Stretching zero-point energy of 1,3-cyclobutanedione

Consider the 4 bonds to hydrogen of 1,3-cyclobutanedione (SMILES O=C1CC(=O)C1), leaving out all other motion: 1, 2, 3 and 4 are C–H (1.104 Å, a = 1.93 Å⁻¹). With Δrᵢ a bond's extension and aᵢ its Morse parameter, let xᵢ = aᵢΔrᵢ ∈ ℝ, pᵢ = −i∂/∂xᵢ and yᵢ = 1 − exp(−xᵢ). Wilson's kinetic matrix and B3LYP/def2-SVP force constants, rounded and without couplings under 0.4%, give symmetric matrices g and f. In cm⁻¹, H = p·gp + y·fy, with

p·gp = 67.5(p₁² + p₂² + p₃² + p₄²) − 3.3(p₁p₂ + p₃p₄),
y·fy = 35400(y₁² + y₂² + y₃² + y₄²) + 330(y₁y₂ + y₃y₄).

Bound its lowest eigenvalue E. All claims are about this model, not about experiment.

Bounds, including any figure marked "at least", are rounded outwards (lower ones down, upper ones up); within lower bounds, ε and d·η/2 are rounded up, and the bonds' energies down, while the full N is shrunk slightly. The percentages below come from the printed numbers.

Uncoupled, each bond would be a Morse oscillator with energy √(gᵢᵢfᵢᵢ) − gᵢᵢ/4, in all 4·1528.9258 = 6115.7032. Since |2gᵢⱼpᵢpⱼ| ≤ ε(gᵢᵢpᵢ² + gⱼⱼpⱼ²) for ε = |gᵢⱼ|/√(gᵢᵢgⱼⱼ), and likewise for f, paying for the cross terms leaves the shares (0.975, 0.975, 0.975, 0.975) of the gᵢᵢ and (0.995, 0.995, 0.995, 0.995) of the fᵢᵢ. So E ≥ 4·1506.08 = 6024.32, and with one quantum in bond 1 the next level is at least 8937.76.

Completing a square with any vector field F(x) gives p·gp ≥ div F − F·g⁻¹F. Take F = N(y − η) for a matrix N with diagonal d, so that div F = Σdᵢ(1 − yᵢ), and put η = f⁻¹d/2. What remains is a quadratic form, and

E ≥ tr N − d·η/2 whenever f − Nᵀg⁻¹N ⪰ 0.

For N = diag(1530.3, 1530.3, 1530.3, 1530.3) that matrix has the pivots 686, 4.16, 686, 4.16, and E ≥ 6121.2 − 65.85. The choice N = √(gf) makes the matrix vanish. Its trace is half the sum of the harmonic frequencies 3060.7, 3060.7, 3121.9, 3121.9, which before their rounding is at least 6182.5482. It has d = (1545.64, 1545.64, 1545.64, 1545.64) and η = (0.0217, 0.0217, 0.0217, 0.0217), whose unrounded values give d·η/2 ≤ 67.1727. A rounded version that passes the test exactly is N = [1545.63, −15.29, 0, 0; −15.29, 1545.63, 0, 0; 0, 0, 1545.63, −15.29; 0, 0, −15.29, 1545.63], which gives 6115.348.

From above, take the product of exp(−bᵢ(1 − mᵢ)xᵢ + bᵢyᵢ), with b = (22.9, 22.9, 22.9, 22.9) and means ⟨y⟩ = m = (0.0217, 0.0217, 0.0217, 0.0217). Its energy is 3024.414 (kinetic) + 3024.613 (variances) + 66.989 (m·fm). Ritz's method multiplies it by polynomials in y. Each distance below is to the best opposite bound, 6115.380381 or 6115.380382, relative to the anharmonic correction 67.1727.

method | bound | distance | time
N diagonal | ≥ 6055.35 | 89% | 20 ms
N on bonds that meet (8 entries) | ≥ 6115.3755 | 0.0073% | 20 ms
N full (16 entries) | ≥ 6115.3755 | 0.0073% | 4 ms
degree 0 (1 function) | ≤ 6116.02 | 0.95% | 30 ms
degree 2 (15 functions) | ≤ 6115.3898 | 0.014% | 20 ms
degree 4 (70 functions) | ≤ 6115.380391 | 1.5×10⁻⁵% | 30 ms
degree 6 (210 functions) | ≤ 6115.380382 | 1.5×10⁻⁶% | 50 ms

Temple's inequality, with the variance 0.0006524 at degree 6 and the next level's bound 8937.76, gives E ≥ 6115.380381. That beats the full N. So 6115.380381 ≤ E ≤ 6115.380382 for 1,3-cyclobutanedione, and the uncoupled value is too high by at least 0.32.

Forcing some entries of N to zero, and maximizing its trace again, shows what the 3 kinds of pair with the largest |NᵢⱼNⱼᵢ| are worth; the loss is the fall in the lower bound. Couplings are relative to the geometric mean of the diagonal, and the correlation of the y's is the Ritz state's.

pairs | bonds | in g | in f | correlation | loss
(1,2) (3,4) | C–H, C–H | −0.024 | 0.005 | −0.014 | 60
(1,3) (2,4) | C–H, C–H | 0 | 0 | 0.000 | <0.3
(1,4) (2,3) | C–H, C–H | 0 | 0 | 0.000 | <0.3

For other masses, recalculate the full N, and the Ritz value at degree 6 with b and m adapted to the new g. A deuteron on bond 1 makes g₁₁ = 36.37 and 5711.8526 ≤ E ≤ 5711.8581.

Gaps and ratios use the printed bounds unless stated. Intermediate decimals and uncertified values are each rounded from full precision. The final lower bound is from Temple's inequality. The rounded N that is printed proves less.